The second heavy-hole miniband of a Ge/SiGe superlattice with eight layers in 20.5 nm

At zero in-plane momentum, a heavy hole's envelope u(z) has H = −(d/dz) p (d/dz) + V, with p = (38.1/m) meV nm² for a relative mass m. These model layers repeat without end:

layer | material | d (nm) | V (meV) | m
1 | Si0.3Ge0.7 | 1.5 | 210 | 0.22
2 | Ge | 3 | 0 | 0.2
3 | Si0.3Ge0.7 | 1.5 | 210 | 0.22
4 | Ge | 3 | 0 | 0.2
5 | Si0.3Ge0.7 | 0.5 | 210 | 0.22
6 | Ge | 4 | 0 | 0.2
7 | Si0.3Ge0.7 | 2 | 210 | 0.22
8 | Ge | 5 | 0 | 0.2

Enclose miniband 2 for all Bloch vectors, in meV.

All bounds are rounded outwards (lower ones down, upper ones up). Widths, gaps and percentages come from the printed bounds.

A free (Neumann) cut lets u jump, so it can only lower the levels. A hard (Dirichlet) one forces u = 0, and can only raise them. Neither leaves any dependence on the Bloch vector. Cutting all eight interfaces leaves boxes with levels V + p(jπ/d)², from j = 0 if free and j = 1 if hard. Here p ≈ 173.18, 190.5, 173.18, 190.5, 173.18, 190.5, 173.18, 190.5 and pπ²/d² ≈ 760, 209, 760, 209, 6837, 118, 427, 75.2. Rounded outwards, the free levels start 0, 0, 0 and the hard ones 76, 118, 209.

Cutting through the middles of layers 1, 3, 5 and 7 leaves four wells.

between layers | lowest free levels ≥ | lowest hard levels ≤
1 and 3 | 52.8 | 99.1
3 and 5 | 38.8 | 120.8
5 and 7 | 30.0, 149.4 | 73.1, 290.2
7 and 1 | 31.2, 121.1 | 44.8, 178.4

Sorted, these put miniband 2 in [31.2, 73.1] and miniband 3 above 38.8, which doesn't separate them.

Each level is certified by a count. A layer's solution with end values u and w gives ⟨H − E⟩ = a(u² + w²) − 2buw, where q = √(|E − V|/p), a = pq cot qd and b = pq/sin qd (hyperbolic if E < V). Adding these forms gives an exact Schur complement, a cyclic matrix in which neighbouring interfaces couple by −b (the last by +b if u is antiperiodic). So the levels below E number Σ ⌊qd/π⌋, over layers with E > V, plus that matrix's negative pivots (Wittrick–Williams).

By Floquet theory the bottom of miniband 2 is the second antiperiodic level. At E = 37.9, with p and q unrounded in the later columns:

layer | E − V | q | qd | a | b
1 | −172.1 | 0.9969 | 1.495 | 190.91 | 81.50
2 | 37.9 | 0.4460 | 1.338 | 20.14 | 87.32
3 | −172.1 | 0.9969 | 1.495 | 190.91 | 81.50
4 | 37.9 | 0.4460 | 1.338 | 20.14 | 87.32
5 | −172.1 | 0.9969 | 0.498 | 374.58 | 332.43
6 | 37.9 | 0.4460 | 1.784 | −18.41 | 86.94
7 | −172.1 | 0.9969 | 1.994 | 179.16 | 47.91
8 | 37.9 | 0.4460 | 2.230 | −65.86 | 107.51

From the interface before layer 1, the diagonal is 125.05, 211.05, 211.05, 211.05, 394.72, 356.17, 160.75, 113.30 and the corner entry 107.51. These rounded entries have pivots 125, 158, 163, 170, 350, 40.4, −26.5, 4.5, of the same signs as the exact ones, so the count is 0 + 1 = 1 and the bottom is above 37.9.

The top of miniband 2 is the second periodic level. At E = 39.5:

layer | E − V | q | qd | a | b
1 | −170.5 | 0.9922 | 1.488 | 190.290 | 81.749
2 | 39.5 | 0.4554 | 1.366 | 18.012 | 88.596
3 | −170.5 | 0.9922 | 1.488 | 190.290 | 81.749
4 | 39.5 | 0.4554 | 1.366 | 18.012 | 88.596
5 | −170.5 | 0.9922 | 0.496 | 374.325 | 332.553
6 | 39.5 | 0.4554 | 1.821 | −22.208 | 89.543
7 | −170.5 | 0.9922 | 1.984 | 178.454 | 48.149
8 | 39.5 | 0.4554 | 2.277 | −73.956 | 113.993

From the interface before layer 1, the diagonal is 116.334, 208.302, 208.302, 208.302, 392.337, 352.117, 156.246, 104.498 and the corner entry −113.993. These rounded entries have pivots 116, 151, 156, 166, 345, 31.5, −98.4, −1.0, of the same signs as the exact ones, so the count is 0 + 2 = 2 and the top is below 39.5.

Bisecting on the same count gives the levels for each choice of cut:

cut at | bottom ≥ | top ≤ | excess over the last row's width | time
every interface | 0 | 118 | 7612% | –
every barrier | 31.2 | 73.1 | 2639% | 0.3 s
middle of layer 1 only | 37.53 | 42.56 | 229% | 71 ms on average
middle of layer 2 only | 37.95 | 39.54 | 3.9% | –
middle of layer 3 only | 37.66 | 40.32 | 74% | –
middle of layer 4 only | 36.9 | 49.0 | 691% | –
middle of layer 5 only | 37.4 | 65.6 | 1743% | –
middle of layer 6 only | 35.5 | 57.5 | 1338% | –
middle of layer 7 only | 35.18 | 39.53 | 184% | –
middle of layer 8 only | 35.6 | 65.4 | 1848% | –
no cut | 37.96 | 39.49 | – | 49 ms

With no cut, the bottom is also at most 37.97 and the top at least 39.48, so the width lies in [1.51, 1.53]. Miniband 1 ends in [35.07, 35.08], so the gap below lies in [2.88, 2.90]. Miniband 3 starts in [66.31, 66.32], so the gap above lies in [26.82, 26.84].